Ground-state phase diagram of the hard-core lattice gas on the Cairo pentagonal lattice

The infinite Cairo pentagonal lattice has sites (0,0), (4,4) of type A and (1,−3), (−3,−1), (3,1), (−1,3) of type B, repeated with periods (8,0) and (0,8), with metric R² = x² + y². Each site has an occupation n = 0 or 1, and H = Σ V nᵢnⱼ − Σ μ nᵢ, counting each pair once, with couplings labelled by symmetry class. No two particles may form a pair of class 1.

class | R² | example | pairs per site
1 | 8 | (5,−1) to (3,1), B–B | 1/3
2 | 10 | (0,0) to (3,1), A–B | 4/3
4 | 26 | (0,0) to (1,5), A–B | 4/3

Bound the ground-state energy per site, E₀, for all real V₂, V₄, μ_A and μ_B.

With spatial averages θ = ⟨n⟩ and P = ⟨nᵢnⱼ⟩, the energy per site is E = −(1/3)μ_A θ_A − (2/3)μ_B θ_B + (4/3)V₂P₂ + (4/3)V₄P₄. An inequality that holds in every state of a small cluster can be averaged over all the cluster's symmetry images. That makes it a linear constraint on these moments in any configuration, periodic or not. Below, a, b, c, … are the values on a cluster's sites, in order, and brackets give the classes of their pairs.

On the pair a (0,0), b (3,1) [types AB; in class 2], L₁ = ⟨b(1−a)⟩ = θ_B − P₂ ≥ 0.
On (0,0), (1,5) [types AB; in class 4], L₂ = ⟨b(1−a)⟩ = θ_B − P₄ ≥ 0.
On the triangle a (5,−1), b (0,0), c (3,1) [types BAB; ac excluded; bc in class 2; ab in 4], the integer N = a−b+c has ⟨N⟩ = −θ_A + 2θ_B and ⟨N²⟩ = θ_A + 2θ_B − 2P₂ − 2P₄, so N(N−1) ≥ 0 gives L₃ = θ_A − P₂ − P₄ ≥ 0.
On the sites of L₃, (a+b+c−1)(a+b+c−2) ≥ 0 gives L₄ = 1 − θ_A − 2θ_B + P₂ + P₄ ≥ 0.
On a (4,4), b (3,1), c (0,0), d (−1,3) [types ABAB; ab, bc, cd in 2; da in 4], one of a = b, b = c, c = d, d ≠ a must fail. Their failure rates obey 3(θ_A + θ_B − 2P₂) + (1 − θ_A − θ_B + 2P₄) ≥ 1, or L₅ = θ_A + θ_B − 3P₂ + P₄ ≥ 0.
On a (0,0), b (5,−1), c (4,4), d (−1,3) [types ABAB; da in 2; ab, bc, cd in 4], one of a = b, b = c, c = d, d ≠ a must fail. Their failure rates obey 3(θ_A + θ_B − 2P₄) + (1 − θ_A − θ_B + 2P₂) ≥ 1, or L₆ = θ_A + θ_B + P₂ − 3P₄ ≥ 0.
On a (0,0), b (−1,3), c (4,4), d (5,−1) [types ABAB; ab in 2; bc, cd, da in 4], one of a = b, b ≠ c, c ≠ d, d ≠ a must fail. Their failure rates obey (θ_A + θ_B − 2P₂) + 3(1 − θ_A − θ_B + 2P₄) ≥ 1, or L₇ = 1 − θ_A − θ_B − P₂ + 3P₄ ≥ 0.
On a (4,4), b (−1,3), c (0,0), d (3,1) [types ABAB; bc, cd, da in 2; ab in 4], one of a = b, b ≠ c, c ≠ d, d ≠ a must fail. Their failure rates obey (θ_A + θ_B − 2P₄) + 3(1 − θ_A − θ_B + 2P₂) ≥ 1, or L₈ = 1 − θ_A − θ_B + 3P₂ − P₄ ≥ 0.

These, with the obvious P₂ ≥ 0 and P₄ ≥ 0, enclose a polytope with 10 vertices. As E is linear, its least value at a vertex bounds E₀ from below.

vertex | k with Lₖ = 0 | θ_A | θ_B | P₂ | P₄ | E
I | 1, 2, 3, 4 | 1 | 1/2 | 1/2 | 1/2 | (2V₂ + 2V₄ − μ_A − μ_B)/3
II | 1, 2, 4, 7, 8 | 1 | 0 | 0 | 0 | −μ_A/3
III | 3, 4 | 0 | 1/2 | 0 | 0 | −μ_B/3
IV | 1, 2, 3, 5, 6 | 0 | 0 | 0 | 0 | 0
V | 1, 3, 4, 5, 7 | 3/4 | 1/2 | 1/2 | 1/4 | (8V₂ + 4V₄ − 3μ_A − 4μ_B)/12
VI | 2, 3, 4, 6, 8 | 3/4 | 1/2 | 1/4 | 1/2 | (4V₂ + 8V₄ − 3μ_A − 4μ_B)/12
VII | 1, 5, 7 | 1/2 | 1/4 | 1/4 | 0 | (2V₂ − μ_A − μ_B)/6
VIII | 2, 6, 8 | 1/2 | 1/4 | 0 | 1/4 | (2V₄ − μ_A − μ_B)/6
IX | 3, 4, 5, 7 | 1/4 | 1/2 | 1/4 | 0 | (4V₂ − μ_A − 4μ_B)/12
X | 3, 4, 6, 8 | 1/4 | 1/2 | 0 | 1/4 | (4V₄ − μ_A − 4μ_B)/12

Periodic structures realize these:
I: vacancies only where y ≡ 1 mod 4 (6-site cell).
II: particles on type A and vacancies on type B.
III: particles only where y ≡ 1 mod 4 (6-site cell).
IV: the empty lattice.
V: vacancies only at (1,−3), (−3,−1), (0,0), (3,1), (−1,3), with periods (8,8), (8,−8) (12-site cell).
VI: vacancies only at (1,−3), (5,−1), (−5,1), (−1,3), (4,4), with periods (8,8), (8,−8) (12-site cell).
VII: particles only where x − y ≡ 0, 2, 14 mod 16 (12-site cell).
VIII: particles only where x − y ≡ 0, 6, 10 mod 16 (12-site cell).
IX: particles only at (1,−3), (−3,−1), (0,0), (3,1), (−1,3), with periods (8,8), (8,−8) (12-site cell).
X: particles only at (5,−1), (0,0), (−5,1), (7,3), (1,5), with periods (8,8), (8,−8) (12-site cell).

As all 10 are realized, the bound is always exact. A realized vertex is a ground state wherever no adjacent vertex (in brackets) is lower, for example:
VIII: μ_B ≥ 2V₄ + μ_A (II), μ_A + μ_B ≥ 2V₄ (IV), 4V₂ + 4V₄ ≥ μ_A + 2μ_B (VI), μ_A ≥ 2μ_B (X).
IX: 4μ_B ≥ 4V₂ + 3μ_A (II), μ_A ≥ 4V₂ (III), μ_A + 4μ_B ≥ 4V₂ (IV), 2V₂ + 2V₄ ≥ μ_A (V), 2μ_B ≥ μ_A (VII).
X: 4μ_B ≥ 4V₄ + 3μ_A (II), μ_A ≥ 4V₄ (III), μ_A + 4μ_B ≥ 4V₄ (IV), 2V₂ + 2V₄ ≥ μ_A (VI), 2μ_B ≥ μ_A (VIII).

The last table starts from the box in which each moment has its own range, and admits the Lₖ by cluster size. It counts the region's vertices and those that a structure realizes. The searches whose results were kept took 0.01 s, with candidate clusters and inequalities already listed.

inequalities | vertices | realized | relative volume
none | 16 | 2 | 110
up to 2 sites | 10 | 2 | 36.6
up to 3 sites | 6 | 4 | 1.14
up to 4 sites | 10 | 10 | 1.00